The third gap of the optical superlattice 3 cos 2x + 5 cos 4x + 10 cos 6x + 8 cos 8x

An atom on the infinite line has H = −d²/dx² + V with V = 3 cos 2x + 5 cos 4x + 10 cos 6x + 8 cos 8x, of period π, in recoil units. Bound the gap between bands 3 and 4.

Bounds are rounded outwards (lower ones down, upper ones up). Percentages, and bounds on the gap for this V, come from the printed numbers.

V is even, so by Floquet theory gap n lies between the levels aₙ and bₙ that grow out of cos nx and sin nx. Here they are a₃ and b₃, of antiperiod π. Subdividing the period proves V ≥ v = −15.8, against −26 from the amplitudes alone.

a₃ is the second level among cos x, cos 3x, cos 5x, …, where
V cos x = 1.5 cos x + 4 cos 3x + 7.5 cos 5x + 9 cos 7x + 4 cos 9x
V cos 3x = 4 cos x + 5 cos 3x + 5.5 cos 5x + 2.5 cos 7x + 5 cos 9x + 4 cos 11x
V cos 5x = 7.5 cos x + 5.5 cos 3x + 1.5 cos 7x + 2.5 cos 9x + 5 cos 11x + 4 cos 13x
Twice the mean of f(H − E)g, for f and g up to cos 5x, is the matrix

  [2.5 − E, 4, 7.5]
  [4, 14 − E, 5.5]
  [7.5, 5.5, 25 − E]

At E = 11.8 its pivots in Gaussian elimination (exact in sign) are −9.30, 3.92 and −0.173. As two are negative, min–max gives a₃ < 11.8. On the omitted waves H − E ≥ q² + v − E, where q ≥ 7 is the wave number. So the Schur complement is at least the matrix minus Σ uuᵀ/(q² + v − E), with u each wave's column of couplings. For the lower bound take E = 11.2:

omitted | u | denominator
cos 7x | (9, 2.5, 1.5) | 49 − 15.8 − 11.2 = 22
cos 9x | (4, 5, 2.5) | 81 − 15.8 − 11.2 = 54
cos 11x | (0, 4, 5) | 121 − 15.8 − 11.2 = 94
cos 13x | (0, 0, 4) | 169 − 15.8 − 11.2 = 142

The entries that change are
(1, 1): −8.7 − 81/22 − 16/54 ≈ −12.6781
(1, 2): 4 − 22.5/22 − 20/54 ≈ 2.6069
(1, 3): 7.5 − 13.5/22 − 10/54 ≈ 6.7012
(2, 2): 2.8 − 6.25/22 − 25/54 − 16/94 ≈ 1.8827
(2, 3): 5.5 − 3.75/22 − 12.5/54 − 20/94 ≈ 4.8853
(3, 3): 13.8 − 2.25/22 − 6.25/54 − 25/94 − 16/142 ≈ 13.2034

The pivots become −12.7, 2.42 and 0.527. As only one is negative, a₃ ≥ 11.2.

b₃ is the second level among sin x, sin 3x, sin 5x, …, where
V sin x = −1.5 sin x − sin 3x − 2.5 sin 5x + sin 7x + 4 sin 9x
V sin 3x = −sin x − 5 sin 3x − 2.5 sin 5x + 2.5 sin 7x + 5 sin 9x + 4 sin 11x
V sin 5x = −2.5 sin x − 2.5 sin 3x + 1.5 sin 7x + 2.5 sin 9x + 5 sin 11x + 4 sin 13x
Up to sin 5x the matrix is

  [−0.5 − E, −1, −2.5]
  [−1, 4 − E, −2.5]
  [−2.5, −2.5, 25 − E]

At E = 4.1 its pivots are −4.60, 0.117 and −10.4. As two are negative, b₃ < 4.1. For the lower bound take E = 3.4:

omitted | u | denominator
sin 7x | (1, 2.5, 1.5) | 49 − 15.8 − 3.4 = 29.8
sin 9x | (4, 5, 2.5) | 81 − 15.8 − 3.4 = 61.8
sin 11x | (0, 4, 5) | 121 − 15.8 − 3.4 = 101.8
sin 13x | (0, 0, 4) | 169 − 15.8 − 3.4 = 149.8

The entries that change are
(1, 1): −3.9 − 1/29.8 − 16/61.8 ≈ −4.1925
(1, 2): −1 − 2.5/29.8 − 20/61.8 ≈ −1.4075
(1, 3): −2.5 − 1.5/29.8 − 10/61.8 ≈ −2.7121
(2, 2): 0.6 − 6.25/29.8 − 25/61.8 − 16/101.8 ≈ −0.1714
(2, 3): −2.5 − 3.75/29.8 − 12.5/61.8 − 20/101.8 ≈ −3.0246
(3, 3): 21.6 − 2.25/29.8 − 6.25/61.8 − 25/101.8 − 16/149.8 ≈ 21.0710

The pivots become −4.19, 0.301 and 7.98. As only one is negative, b₃ ≥ 3.4.

So 7.1 ≤ a₃ − b₃ ≤ 8.4. With other numbers of waves in each sector:

waves | b₃ | a₃ | uncertainty/gap | time
2 | [3.33, 4.22] | [7.0, 15.3] | 118% | 3 ms
3 | [3.48, 4.05] | [11.26, 11.78] | 14% | 3 ms
4 | [3.55, 3.94] | [11.34, 11.66] | 9.1% | 2 ms
5 | [3.60, 3.77] | [11.404, 11.459] | 2.9% | 2 ms
6 | [3.6223, 3.6241] | [11.407, 11.435] | 0.38% | 2 ms
7 | [3.6223, 3.6241] | [11.4100, 11.4116] | 0.044% | 2 ms
8 | [3.62246, 3.62296] | [11.41010, 11.41037] | 0.0099% | 2 ms
9 | [3.622485, 3.622535] | [11.4101202, 11.4101301] | 0.00077% | 2 ms

The gap therefore lies in [7.7875852, 7.7876451].

Perturbatively, a₃ − b₃ is about twice the amplitude for scattering from wave number −3 to 3. Keeping only forward steps:
−3 → −1 → 1 → 3: 1.5×1.5×1.5/(8×8) ≈ 0.0527
−3 → −1 → 3: 1.5×2.5/8 ≈ 0.469
−3 → 1 → 3: 2.5×1.5/8 ≈ 0.469
−3 → 3: 5
Twice their sum is about 12.0, which is 1.54 times the true value.

Changing one amplitude:

amplitude of cos 8x | a₃ − b₃
−8 | [12.5, 12.6]
0 | [10.0, 10.1]
4 | [8.87, 8.88]
8 | [7.78, 7.79]
16 | [6.07, 6.08]
24 | [4.78, 4.79]